Exactly solvable pieces for the SU(4) Heisenberg model on the martini lattice with centred triangles, J = (1, 1, 1)

SU(4) spins, each with four colours, sit on the infinite martini lattice with centred triangles. Its 2D cell has five sites (A1 to A3, B, C), and B(0,−1) is B shifted by (0,−1) cells. Each cell's nine bonds form three symmetry classes:
class 1, J₁ = 1: A1–A2, A1–A3, A2–A3 (making triangles)
class 2, J₂ = 1: A1–B(0,−1), A2–B, A3–B(−1,0) (making three-arm stars)
class 3, J₃ = 1: A1–C, A2–C, A3–C (spokes, making three-arm stars)
H = Σ J Pᵢⱼ counts each bond once, and Pᵢⱼ swaps two sites' colours. Bound the ground-state energy per site, e.

Decimal bounds are rounded outwards (lower ones down, upper ones up). Gaps and percentages come from the printed numbers.

Let pₖ be the mean of ⟨P⟩ over class k. The classes have 3/5, 3/5 and 3/5 bonds per site, so e = (3/5)p₁ + (3/5)p₂ + (3/5)p₃. An operator inequality on a small piece, averaged over its symmetry copies, constrains p₁, p₂ and p₃ in any state. Minimizing e under such constraints gives a lower bound. A piece's sites are numbered as listed. The sum C of all swaps within a set equals Σ (column − row) over the boxes of its Young diagram, which has at most four rows, and subsets' diagrams combine by the Littlewood–Richardson rule. Diagrams are given by row lengths, in the order of the C terms.

Single bonds allow −1 ≤ p₁, p₂, p₃ ≤ 1, so e ≥ −9/5, with the optimum p = (−1, −1, −1).

Stars.
(a) On the four-arm star {A1, A2, A3, C, B(0,−1)}, P₁₂+P₁₃+P₁₄+P₁₅ = C(1…5) − C(2…5) has minimum −3, at [2,1³] [2,1,1] (C = −5, −2), and next −2, for example at [2,2,1] [2,2] (C = −2, 0). Its bonds 1–2, 1–3 (class 1), 1–5 (class 2) and 1–4 (class 3) give 2p₁ + p₂ + p₃ ≥ −3, which the last optimum's −4 violates.
By p₂ ≥ −1, p₃ ≥ −1 and (a), e = (3/10)p₂ + (3/10)p₃ + (3/10)(2p₁ + p₂ + p₃) ≥ −3/10 − 3/10 − 9/10 = −3/2, now at p = (−1/2, −1, −1).

Simplices gain nothing, as p = (−1/2, −1, −1) still satisfies all 3 inequalities kept for these pieces, which aren't listed here.

Complete multipartite pieces gain nothing, as p = (−1/2, −1, −1) still satisfies the one inequality kept for these pieces: 2p₁ + 2p₃ ≥ −4, from equal weights on the square {A1, A2, A3, C} (opposite corners first).

Pieces with weighted inner bonds.
(b) On the tetrahedron {C, A1, A2, A3}, 3(P₁₂+P₁₃+P₁₄) − (P₂₃+P₂₄+P₃₄) = 3C(1…4) − 4C(2…4) has minimum −6, at [1⁴] [1³] (C = −6, −3), [2,1,1] [2,1] (C = −2, 0) and [3,1] [3] (C = 2, 3), and next 0. Its bonds 2–3, 2–4, 3–4 (class 1) and 1–2, 1–3, 1–4 (class 3), counted with their weights, give −3p₁ + 9p₃ ≥ −6, which the last optimum's −15/2 violates.
By p₂ ≥ −1, (a) and (b), e = (9/35)p₂ + (12/35)(2p₁ + p₂ + p₃) + (1/35)(−3p₁ + 9p₃) ≥ −9/35 − 36/35 − 6/35 = −51/35, now at p = (−4/7, −1, −6/7).

Trial states give upper bounds.
A group of n sites, antisymmetrized in n colours, has P = −1 inside. Between groups of n and m sites with s colours in common, ⟨P⟩ = s/(nm).
Colour {A1, A2(0,−1), B(0,−1)} with 1,2,3, {A2, A3, C} with 1,2,4, {B} with 3 and {A1(0,1), A3(0,1), C(0,1)} with 1,2,4, and repeat by (1,0) and (1,−2). Then p₁ = (2 × (−1) + 4 × 2/9)/6 = −5/27, p₂ = (2 × (−1) + 3 × 0 + 2/9)/6 = −8/27 and p₃ = (4 × (−1) + 2 × 2/9)/6 = −16/27, so e ≤ −29/45 < −0.6444.
Colour {A1, A2, A3, C} with 1,2,3,4 and {B} with 1, and repeat in every cell. Then p₁ = −1, p₂ = 1/4 and p₃ = −1, so e ≤ −21/20 = −1.05.
Random colours have e = 9/20, and the second state gains 3/2 on that.

Each row keeps the pieces above it, except in the last column. Gaps run from the exact fractions above to the −21/20 of the second state, relative to that gain.
pieces added | inequalities kept for these pieces (the strongest for each left side) | e ≥ | gap | e ≥ from these and single bonds
single bonds | 6 | −1.8000 | 50% | −1.8000
stars | 10 | −1.5000 | 30% | −1.5000
simplices | 3 | −1.5000 | 30% | −1.8000
complete multipartite pieces | 1 | −1.5000 | 30% | −1.8000
pieces with weighted inner bonds | 33 | −1.4572 | 27% | −1.8000
Of the inequalities kept in all rows together, 44 aren't printed above, as no bound in the table needs them.

So −1.4572 ≤ e ≤ −1.0500. The second state leaves slack 5/4 in p₂ ≥ −1, 1/4 in (a) and 0 in (b). Multiplied by 9/35, 12/35 and 1/35, that is 79%, 21% and 0% of the gap of 57/140. With e ≤ −21/20, single bonds and the lettered inequalities force p₁ ≤ −0.062; p₂ ≤ 0.250; p₃ ≤ 0.250. Separable pairs have p₁ ≥ 0, so there are entangled bonds in class 1.

With unweighted pieces alone, the bound depends on the number of colours as follows:
colours | inequalities that decide | e ≥
2 | 3p₂ ≥ −1 (three-arm star); 3p₁ ≥ 0 (triangle); p₁ + 2p₃ ≥ 0 (triangle) | −1/5
3 | 3p₂ ≥ −2 (three-arm star); 3p₁ + 3p₃ ≥ −2 (tetrahedron) | −4/5
4 | p₂ ≥ −1 (bond); p₃ ≥ −1 (bond); 2p₁ + p₂ + p₃ ≥ −3 (four-arm star) | −3/2
5, 6 or 8 | p₁ ≥ −1 (bond); p₂ ≥ −1 (bond); p₃ ≥ −1 (bond) | −9/5